Effective mass along ∇x from the ground state's density, in a face-centred cubic lattice with space group F4₁32

In the infinite continuum, H = −∇² + (∇²√ρ)/√ρ has ground state √ρ, where

ρ = 1 + 0.15 C₁ − 0.08 C₂ + 0.06 C₃
C₁ = cos x cos y cos z + sin x sin y sin z
C₂ = cos(2x + 2y) + cos(2x − 2y) + cyclic
C₃ = cos 4x cos 2y − cos 4x cos 2z + cyclic

For small k along ∇x the lowest band is φ|k|². Bound φ = m/m*, which is also a mean-field condensate's superfluid fraction at this density. “+ cyclic” adds the two images, under x → y → z → x, of all the terms before it in its sum.

Bounds are rounded outwards (lower ones down, upper ones up). Percentages come from the printed numbers.

For periodic u, the state √ρ exp(iκ(x + u)) has energy κ²J, where J = ⟨ρ|∇(x + u)|²⟩ is a mean over the cell. The best u is exact to order κ², so φ = min J. Subdividing the cell proves 0.36 ≤ ρ ≤ 1.41, so φ ≥ 0.36. By Cauchy–Schwarz, any conserved current also gives a lower bound. A uniform one gives φ ≥ 1/⟨1/ρ⟩ ≥ 0.95, and straight streamlines (Leggett) the mean of each line's harmonic mean, φ ≥ 0.97. At fixed x, ρ averages to 1, so no u(x) improves on φ ≤ 1.

Any u has a residual r = ∇·ρ∇(x + u), and correcting it would lower J by exactly ⟨r (−∇·ρ∇)⁻¹ r⟩. Replacing ρ there by its extremes puts the minimum between J − R/0.36 and J − R/1.41, where R = ⟨r (−∇²)⁻¹ r⟩. These 27 waves are needed, with −∇²f = tf:

wave | t | mean square
f₁ = cos x sin y sin z − sin x cos y cos z | 3 | 1/4
f₂ = sin 2x cos 2y + sin 2x cos 2z | 8 | 1/2
f₃ = sin 4x cos 2y − sin 4x cos 2z | 20 | 1/2
f₄ = sin 2x cos 4y − sin 2x cos 4z | 20 | 1/2
f₅ = cos 3x sin y sin z + sin 3x cos y cos z | 11 | 1/4
f₆ = cos x sin 3y sin z + sin x cos y cos 3z | 11 | 1/4
f₇ = sin x cos 3y cos z + cos x sin y sin 3z | 11 | 1/4
f₈ = cos 2x sin 2y sin 2z | 12 | 1/8
f₉ = sin 4x | 16 | 1/2
f₁₀ = cos 3x sin 3y sin z − sin 3x cos y cos 3z | 19 | 1/4
f₁₁ = sin 3x cos 3y cos z − cos 3x sin y sin 3z | 19 | 1/4
f₁₂ = cos x sin 3y sin 3z − sin x cos 3y cos 3z | 19 | 1/4
f₁₃ = sin 4x cos 2y cos 2z | 24 | 1/8
f₁₄ = sin 2x cos 4y cos 2z + sin 2x cos 2y cos 4z | 24 | 1/4
f₁₅ = cos x sin 5y sin z − sin x cos y cos 5z | 27 | 1/4
f₁₆ = sin x cos 5y cos z − cos x sin y sin 5z | 27 | 1/4
f₁₇ = sin 4x cos 4y + sin 4x cos 4z | 32 | 1/2
f₁₈ = cos 5x sin 3y sin z + sin 5x cos y cos 3z | 35 | 1/4
f₁₉ = sin 5x cos 3y cos z + cos 5x sin y sin 3z | 35 | 1/4
f₂₀ = cos 3x sin 5y sin z + sin 3x cos y cos 5z | 35 | 1/4
f₂₁ = sin 3x cos 5y cos z + cos 3x sin y sin 5z | 35 | 1/4
f₂₂ = cos x sin 5y sin 3z + sin x cos 3y cos 5z | 35 | 1/4
f₂₃ = sin x cos 5y cos 3z + cos x sin 3y sin 5z | 35 | 1/4
f₂₄ = sin 4x cos 4y cos 2z − sin 4x cos 2y cos 4z | 36 | 1/4
f₂₅ = sin 2x cos 6y cos 2z − sin 2x cos 2y cos 6z | 44 | 1/4
f₂₆ = sin 6x cos 4y − sin 6x cos 4z | 52 | 1/2
f₂₇ = sin 4x cos 6y − sin 4x cos 6z | 52 | 1/2

∇x·∇C₁ = f₁, ∇x·∇C₂ = −4 f₂ and ∇x·∇C₃ = −4 f₃ + 2 f₄. So u = 0 has r = 0.15 f₁ + 0.32 f₂ − 0.24 f₃ + 0.12 f₄ and R = 0.15²×(1/4)/3 + 0.32²×(1/2)/8 + 0.24²×(1/2)/20 + 0.12²×(1/2)/20 ≈ 0.01008, giving 0.972 ≤ φ ≤ 0.993. Next vary u in f₁ and f₂.

−∇·(C₁∇f₁) = −f₂ + (3/2) f₈
−∇·(C₂∇f₁) = (1/2) f₁ − 3 f₅ + (7/2) f₁₀ − (7/2) f₁₁ + (7/2) f₁₂
−∇·(C₃∇f₁) = −(3/2) f₆ + (3/2) f₇ + (1/2) f₁₀ + (1/2) f₁₁ − (5/2) f₁₅ − (5/2) f₁₆ + (9/4) f₁₈ − (9/4) f₁₉ − (9/4) f₂₀ + (9/4) f₂₁ + (9/4) f₂₂ − (9/4) f₂₃
−∇·(C₁∇f₂) = −2 f₁ + 4 f₅ + 2 f₆ + 2 f₇ − 3 f₁₀ + 3 f₁₁
−∇·(C₂∇f₂) = 4 f₂ + 8 f₉ + 24 f₁₃ + 12 f₁₄ + 8 f₁₇
−∇·(C₃∇f₂) = −f₃ + f₄ − 6 f₂₄ + 8 f₂₅ + 5 f₂₆ − 5 f₂₇

With coefficients c₁ and c₂, J = 1 − 0.075 c₁ − 0.32 c₂ + 0.74 c₁² − 0.15 c₁c₂ + 3.84 c₂². Near its minimum, u = 0.055 f₁ + 0.043 f₂ has J ≈ 0.99110 and
r = 0.0001 f₁ − 0.00199 f₂ − 0.23742 f₃ + 0.11742 f₄ − 0.039 f₅ − 0.00795 f₆ − 0.01785 f₇ − 0.012375 f₈ + 0.02752 f₉ + 0.0331 f₁₀ − 0.0364 f₁₁ + 0.0154 f₁₂ + 0.08256 f₁₃ + 0.04128 f₁₄ + 0.00825 f₁₅ + 0.00825 f₁₆ + 0.02752 f₁₇ − 0.007425 f₁₈ + 0.007425 f₁₉ + 0.007425 f₂₀ − 0.007425 f₂₁ − 0.007425 f₂₂ + 0.007425 f₂₃ + 0.01548 f₂₄ − 0.02064 f₂₅ − 0.0129 f₂₆ + 0.0129 f₂₇.
Then R ≈ 0.00193 (its largest parts being 73% from f₃, 18% from f₄ and 1.8% from f₁₃), so 0.9857 ≤ φ ≤ 0.9898. The best u has the symmetry of ∇x·∇ρ, and all such waves up to a cutoff give:

symmetrized waves in u | J ≤ | φ ≥ | φ ≤ | width/(1 − φ) | time
13 with t ≤ 20 | 0.98936 | 0.98903 | 0.98928 | 2.3% | 0.9 ms
30 with t ≤ 36 | 0.989240 | 0.989187 | 0.989227 | 0.37% | 1 ms
68 with t ≤ 67 | 0.9892222 | 0.9892171 | 0.9892209 | 0.035% | 12 ms
152 with t ≤ 108 | 0.98922043 | 0.98922031 | 0.98922040 | 0.00083% | 6 ms

So 1.01089706 ≤ m*/m ≤ 1.01089716. Second order in ρ − 1 gives 1 − 0.01008, which is provably too high, by about 6.5% of 1 − φ.

Changing the modulation gives:

ρ | second order | certified φ
1 + 0.075 C₁ − 0.04 C₂ + 0.03 C₃ | 0.9975 | [0.9974, 0.9975]
1 − 0.075 C₁ + 0.04 C₂ − 0.03 C₃ | 0.9975 | [0.9975, 0.9976]
1 − 0.08 C₂ + 0.06 C₃ | 0.9918 | [0.9915, 0.9916]
1 + 0.15 C₁ + 0.06 C₃ | 0.9963 | [0.9963, 0.9964]
1 + 0.15 C₁ − 0.08 C₂ | 0.9917 | [0.9908, 0.9909]